Rydberg blockade on a 25-site patch of the square lattice, at detuning Δ = 2

25 atoms sit on a square grid of spacing 1 (dots are empty):
  .  .  .  1  2
  .  3  4  5  6
  7  8  9 10 11
 12 13 14 15 16
 17 18 19 20 21
  . 22 23 24 25
A radius of 2.1 blockades 100 pairs. No such pair may be doubly excited. In units of half the Rabi frequency, H = −Σ σˣᵢ − Δk on the allowed configurations, where k counts excited atoms and Δ = 2. Bound the lowest energy E₀.

Bounds, including those on Hψ/ψ, ⟨k⟩ and the cliques' levels, are rounded outwards (lower ones down, upper ones up). Widths come from the printed bounds.

Keeping the blockade only inside the cliques {1,2,5,6}, {3}, {4,8,9,10,14}, {7,12}, {11,15,16,21}, {13,17,18,19,22}, {20,23,24,25} enlarges the space, which can only lower the energy. Each clique is then a superatom whose drive grows as √size, with lowest level −(2 + √(4 + 4×5))/2 > −3.45, −(2 + √(4 + 4×4))/2 > −3.237, −(2 + √(4 + 4×2))/2 > −2.733 and −(2 + √(4 + 4×1))/2 > −2.415, so E₀ ≥ −2×3.45 − 3×3.237 − 2.733 − 2.415 = −21.759.

Off-diagonal elements are ≤ 0, so E₀ ≥ min Hψ/ψ for any ψ > 0 (Barta). The N(k) configurations with k excitations leave at most F(k) atoms free to be excited. Take ψ = 0.78ᵏ. Then Hψ/ψ (last column) is lowest for an excited set that leaves the most free:
k | N | such a set | its free atoms | F | −k/0.78 − 2k − 0.78F ≥
0 | 1 | {} | {1…25} | 25 | −19.5
1 | 25 | {2} | {3,4,7,8,9,10,12…25} | 20 | −18.89
2 | 200 | {1,3} | {11,12,14…25} | 14 | −17.49
3 | 624 | {1,3,11} | {12,14,17,18,19,20,22,23,24,25} | 10 | −17.65
4 | 729 | {1,3,11,12} | {19,20,22,23,24,25} | 6 | −17.81
5 | 269 | {3,12,15,22,25} | {1,2,6} | 3 | −18.76
6 | 19 | {1,3,11,12,19,25} | {} | 0 | −19.7
So this ψ gives E₀ ≥ −19.70. From above, ψ = 1ᵏ weights the rows by N×1ᵏ ≈ 1, 25, 200, 624, 729, 269, 19. The unrounded weights give ⟨k⟩ ≥ 3.573, so E₀ ≤ −(2 + 2/1)⟨k⟩ ≤ −14.29.

Now let ψ be any function of k. Barta gives E₀ ≥ −18.25 if every ratio r(k) = ψ(k+1)/ψ(k) has F(k)r(k) ≤ 18.25 − 2k − k/r(k−1). Rounding each down:
  r(0) = 18.25/25 → 0.73
  r(1) = (18.25 − 2 − 1/0.73)/20 → 0.744
  r(2) = (18.25 − 4 − 2/0.744)/14 → 0.825
  r(3) = (18.25 − 6 − 3/0.825)/10 → 0.861
  r(4) = (18.25 − 8 − 4/0.861)/6 → 0.934
  r(5) = (18.25 − 10 − 5/0.934)/3 → 0.965
and finally 18.25 − 12 − 6/0.965 ≈ 0.032 ≥ 0. This is a tridiagonal eigenproblem with squared off-diagonals (k+1)F(k) = 25, 40, 42, 40, 30, 18. Rayleigh's upper bound replaces F(k) by its mean (k+1)N(k+1)/N(k), giving 25, 2²×200/25 ≈ 32.0, 3²×624/200 ≈ 28.1, 4²×729/624 ≈ 18.7, 5²×269/729 ≈ 9.22, 6²×19/269 ≈ 2.54.

Barta's and Rayleigh's bounds, each optimized separately, with parameters counted after symmetry and widths relative to the 3.6356 that driving provably gains below −12:
  ψ(k), from the two tridiagonal eigenvalues (6 parameters): [−18.2434, −14.5195], 102%
  a factor per excited atom (25 parameters, 0.2 s): [−18.8610, −15.4678], 93%
  × a function of k (30 parameters, 0.3 s): [−17.3203, −15.4916], 50%
  × a factor per free atom (55 parameters, 0.7 s): [−16.1933, −15.6032], 16%
  eigenvector (all 1867 configurations): [−15.6357, −15.6356]

Elsewhere ψ(k) gives [−4.97, −4.51] at Δ = −4, [−11.20, −9.12] at Δ = 0 and [−120.90, −120.12] at Δ = 20. For large Δ the ends approach −6Δ − 18/Δ and −6Δ − 2.54/Δ.